A moment bootstrap for the t–J model on the triangular tube at n = 5/6

Spin-½ electrons move on an infinite one-dimensional lattice with sites A, B and C in each cell, and the operators c are projected so that no site is doubly occupied. Each cell's bonds, with the far end's cell offset in brackets, are of two types:
  α (legs): A–A(1), B–B(1), C–C(1)
  β (rungs): A–B, A–C, B–C
Each site has four bonds.

  H = Σ_bonds [−t T_ij + J(S_i·S_j − (1/4) n_i n_j)],

with T_ij = Σ_σ (c†_iσ c_jσ + h.c.), n_i = n_i↑ + n_i↓ and S_i the spin at i. Here t = 1 and J = 0.2. There are n = 5/6 electrons per site, or 5/2 per cell, and e is the ground-state energy per site. Which families of operators raise the lower bound on e most?

Bounds on e are rounded outwards (lower ones down, upper ones up). Gaps and percentages come from the rounded bounds.

For any operators O_a, the matrix ⟨O_a† O_b⟩ is positive semidefinite. The expectation values (moments) of a ground state averaged over the symmetries of H obey this. So the least energy of all symmetric moments that do, and that have the given density, is a lower bound, which a sum of squares certifies. Sites are named by position, so B1 is site B of cell 1. The equation of motion
  [c↑(A1), H] = −[c↑(A0) + c↑(B1) + c↑(C1) + c↑(A2)] − 0.05 [n(A0) + n(B1) + n(C1) + n(A2)] c↑(A1) + 0.1([S(A0) + S(B1) + S(C1) + S(A2)]·σ c(A1))↑ + 0.5 n(A1) [c↑(A0) + c↑(B1) + c↑(C1) + c↑(A2)] − (S(A1)·σ [c(A0) + c(B1) + c(C1) + c(A2)])↑
suggests which O to try, with σ the Pauli matrices.

Positive density matrices on single bonds, kept throughout, give e ≥ −0.9334. At that optimum the amplitudes g = ⟨c†_i↑ c_j↑⟩ around a site have Σg² = 4 × 0.083² ≈ 0.028, within Pauli's limit ⟨n↑⟩(1 − ⟨n↑⟩) = 0.417 × 0.583 ≈ 0.243. Operators are taken from windows: those of radius 0 to 6, counted in bonds, around the sites A0 A1 hold 2, 8, 14, 20, 26, 32 and 38 sites. Taking as O every c_i and c†_i in the largest window gains nothing at this precision. That optimum has Σg² = 4 × 0.083² ≈ 0.028. The site is empty, spin up or spin down with probabilities 0.1667, 0.41665 and 0.41665, and Cauchy–Schwarz limits Σg² to 0.1667 × 0.41665 ≈ 0.069.

Upper bounds come from trial states. Uncorrelated sites, filled at random, have energy −5/72. A Fermi sea with one fixed spin direction on each site in a quadrupled cell (a net spin of 0.25 per site, densities that differ by up to 0.31 on equivalent sites) gives e ≤ −0.4693. Matrix-product states of bond dimension 16, 40 and 100 give e ≤ −0.6053, −0.6134 and −0.6176. A gap is the distance from a lower bound to −0.6176, relative to the energy −5/72 + 0.6176 ≈ 0.5482 gained over the uncorrelated sites.

Each round now tries every remaining family and keeps the best. One-site operators fill the window of radius 3, and the others that of radius 2, which has 23 bonds. Here a pair i, j is a bond; a triple i, j, k is any three connected sites; l is two bonds from i; ñ_i = n_i − 2/3. Adjoints and all spin components are included. The 5-site ρ is the density matrix of the sites A0 B0 C0 A1 B1. A ground state also has ⟨[H, O]⟩ = 0, which is tried for number-conserving O of low degree whose equation needs no new moments. Each entry is the rise of the rounded lower bound, in percent of the distance 0.3158 from −0.9334 to the upper bound, and 0 stands for anything under 0.05.
family | new moments at first | round 1 | round 2 | round 3 | round 4
{n_i, S_i, c†_i c_j} | 140 | 38.4 | 2.0 | 2.8 | 0.2
c_i c_j | 42 | 0 | 5.4 | 4.0 | 0
ñ_i c_j | 115 | 1.5 | 5.7 | 5.4 | kept
S_i c_j | 172 | 71.4 | kept | kept | kept
c_i c_j c_k | 479 | 0 | 0 | 0.7 | 0
c†_i c_l | 131 | 0 | 0 | 0 | 0
ñ_i c_l | 183 | 0 | 0.1 | 4.9 | 0.7
S_i c_l | 287 | 0 | 6.1 | kept | kept
5-site ρ | 240 | 71.1 | 5.2 | 4.4 | 0.7
⟨[H, O]⟩ = 0 | 0 | no equations | no equations | no equations | no equations
Once S_i c_j is in, the gain from S_i c_l grows from 0% to 6.1%. Once S_i c_j is in, the gain from c_i c_j grows from 0% to 5.4%. Most of what 5-site ρ offered in round 1 is also supplied by S_i c_j. Most of what {n_i, S_i, c†_i c_j} offered in round 1 is also supplied by S_i c_j.

In the ladder each row adds to those above it. The last columns are some uncertified means at one optimum. Sums and limits use their unrounded values.
added | moments | largest matrix | seconds for this solve alone | lower bound | gap | T_ij on α | S_i·S_j on α | n_i n_j on α | T_ij on β | S_i·S_j on β | Σg² | its Cauchy–Schwarz limit
bonds only | 7 | 2 | <0.1 | −0.9334 | 58% | 0.333 | −0.500 | 0.667 | 0.333 | −0.500 | 0.028 | 0.069
c_i | 31 | 38 | <0.1 | −0.9334 | 58% | 0.333 | −0.500 | 0.667 | 0.333 | −0.500 | 0.028 | 0.069
S_i c_j | 203 | 84 | 0.3 | −0.7078 | 16% | 0.282 | −0.143 | 0.667 | 0.291 | −0.197 | 0.021 | 0.069
S_i c_l | 674 | 144 | 3 | −0.6886 | 13% | 0.268 | −0.135 | 0.667 | 0.287 | −0.200 | 0.019 | 0.069
ñ_i c_j | 973 | 190 | 8 | −0.6716 | 9.9% | 0.259 | −0.146 | 0.677 | 0.275 | −0.206 | 0.018 | 0.069
5-site ρ | 1149 | 190 | 7 | −0.6693 | 9.4% | 0.258 | −0.166 | 0.675 | 0.273 | −0.189 | 0.018 | 0.069
all the others at once | 2336 | 250 | 28 | −0.6675 | 9.1% | 0.258 | −0.166 | 0.676 | 0.271 | −0.188 | 0.017 | 0.069
A spin with four neighbours has Σ_j S_i·S_j ≥ −1.5. In the row 'c_i', a site holds a spin with probability 0.833, which allows −1.250, yet the sum is −2.000. The later rows respect this to 0.01.

From the bound −0.6693 after round 4, leaving out S_i c_j costs 0.0376; c_i costs 0.0301; S_i c_l costs 0.0117; ñ_i c_j costs 0.0055; 5-site ρ costs 0.0023.

The gap 0.0499 of the best bound splits among the terms of H by the difference of their uncertified means:
term | coefficient per site | mean in the bound | in the best trial state | part of the gap
T_ij on α bonds | −1 | 0.258 | 0.195 | 0.063
S_i·S_j on α bonds | 0.2 | −0.166 | −0.086 | 0.016
n_i n_j on α bonds | −0.05 | 0.676 | 0.683 | −0.0004
T_ij on β bonds | −1 | 0.271 | 0.293 | −0.022
S_i·S_j on β bonds | 0.2 | −0.188 | −0.225 | −0.007
n_i n_j on β bonds | −0.05 | 0.674 | 0.669 | 0.0003

Result: −0.6675 ≤ e ≤ −0.6176, a gap of 9.1%. The best mean-field energy found, −0.4693, is too high by 0.1483 to 0.1982.